Quantum Max Cut on the Chvátal graph, with weights

On 12 qubits, hᵢⱼ = (1 − SWAPᵢⱼ)/2 projects on a singlet. Bound the top eigenvalue λ of Σ w hᵢⱼ over the 24 edges:
w = 2 on 1–2, 1–5, 2–6, 3–4, 5–6, 7–12, 8–9, 10–11
w = 1 on 1–7, 1–10, 2–3, 2–8, 3–7, 3–9, 4–5, 4–8, 4–10, 5–9, 6–11, 6–12, 7–11, 8–12, 9–11, 10–12

Bounds are rounded outwards (lower ones down, upper ones up). Percentages come from the printed bounds, and the share of λ that the matching achieves is rounded down.

Any state's score bounds λ from below. A maximum cut, {1,4,6,9,11,12} | {2,3,5,7,8,10}, misses 2–3, 2–8, 3–7, 6–11, 6–12, 9–11, and scores 26/2 as a product state. Singlets on the matching 1–5, 2–6, 3–4, 7–12, 8–9, 10–11 leave 1/4 on the other edges, and score 12 + 20/4 = 17.

From above, a star of d edges has Σh ≤ (d+1)/2, so the positive parts of 2⟨h⟩ − 1 form a fractional matching. Its dual, yᵢ + yⱼ ≥ w with y = 2 on {8}, 3/2 on {2,5,7,11}, 1 on {3,4} and 1/2 on {1,6,10,12} (0 elsewhere), gives λ ≤ (32 + 12)/2 = 22.

Squares of Hermitian operators are nonnegative, and expand by h² = h and {hᵢⱼ, hᵢₖ} = (hᵢⱼ + hᵢₖ − hⱼₖ)/2. Images are under the 8 symmetries generated by (2 5)(3 4)(7 10)(8 9)(11 12) and (1 2)(3 7)(4 12)(5 6)(8 10)(9 11).
  (4 − 2(h₁,₂ + h₁,₅) − (h₁,₇ + h₁,₁₀))² = 16 − 8(h₁,₂ + h₁,₅) − 4.5(h₁,₇ + h₁,₁₀) − 2h₂,₅ − (h₂,₇ + h₂,₁₀ + h₅,₇ + h₅,₁₀) − 0.5h₇,₁₀, weight 2, 4 images
  (9 − 5(h₁,₂ + h₁,₅) − 2(h₁,₇ + h₁,₁₀))² = 81 − 42.5(h₁,₂ + h₁,₅) − 20(h₁,₇ + h₁,₁₀) − 12.5h₂,₅ − 5(h₂,₇ + h₂,₁₀ + h₅,₇ + h₅,₁₀) − 2h₇,₁₀, weight 1, 4 images
  (7 − 2(h₁,₇ + h₃,₇ + h₇,₁₁) − 5h₇,₁₂)² = 49 − 15(h₁,₇ + h₃,₇ + h₇,₁₁) − 30h₇,₁₂ − 2(h₁,₃ + h₁,₁₁ + h₃,₁₁) − 5(h₁,₁₂ + h₃,₁₂ + h₁₁,₁₂), weight 2, 8 images
The weighted sum is ≥ 0, with constant 4×2×16 + 4×81 + 8×2×49 = 1236. Dropping non-edges, each coefficient of −h should reach 60w:
  1–2, 1–5, 2–6, 5–6: 2×2×8 + 2×42.5 = 117, short by 3 each
  8 edges like 1–7: 2×4.5 + 20 + 2×15 = 59, short by 1 each
  3–4, 7–12, 8–9, 10–11: 2×2×30 = 120
  3–7, 4–10, 8–12, 9–11: 2×2×15 = 60
  3–9, 4–8, 7–11, 10–12: 2×2×15 = 60
Since h ≤ 1, λ ≤ (1236 + 20)/60 < 20.9334.

Diagonalization certifies 18.7766 ≤ λ ≤ 18.7767. Measured from the lower end, the stars are 17% off and these squares 11%. At level k of a hierarchy, a semidefinite program finds the best sum of squares of degree-k polynomials in Paulis or swaps:
  Pauli level 1 (12 moments): λ ≤ 25.5493, 36% off
  swap level 1 (224 moments): λ ≤ 19.0279, 1.3% off
  Pauli level 2 (224 moments, 0.5 s): λ ≤ 18.8527, 0.41% off

Uncertified ⟨h⟩ at swap level 1 (in brackets, the top eigenstate), for one edge of each symmetry class: 0.70 (0.73) on 1–2, 0.38 (0.31) on 1–7, 0.87 (0.91) on 3–4, 0.36 (0.30) on 3–7, 0.49 (0.50) on 3–9. The relaxation puts 7.509 on the 21 pairs within {1…5,8,9}, where a total spin ≥ 1/2 allows (7 − 1)(7 + 3)/8 = 7.5. That constraint with its symmetry images gains almost nothing.

Total spin 6 scores 0. For each lower total spin S, the top eigenvalue, and its bound from swap level 1 with ⟨hS²⟩ = S(S+1)⟨h⟩ imposed:
  S = 5, irrep [11,1], dimension 12 − 1 = 11: x/2 ≈ 5.137, where x² − 13x + 28 = 0; bound 5.164
  S = 4, irrep [10,2], dimension 66 − 12 = 54: 9.060; bound 9.682
  S = 3, irrep [9,3], dimension 220 − 66 = 154: 12.590; bound 13.533
  S = 2, irrep [8,4], dimension 495 − 220 = 275: 15.428; bound 16.387
  S = 1, irrep [7,5], dimension 792 − 495 = 297: 17.416; bound 18.216
  S = 0, irrep [6,6], dimension 924 − 792 = 132: 18.777; bound 19.018
Only S = 0 has a bound reaching λ.

By the printed squares alone, the matching achieves 17/20.9334 ≥ 81.2% of λ.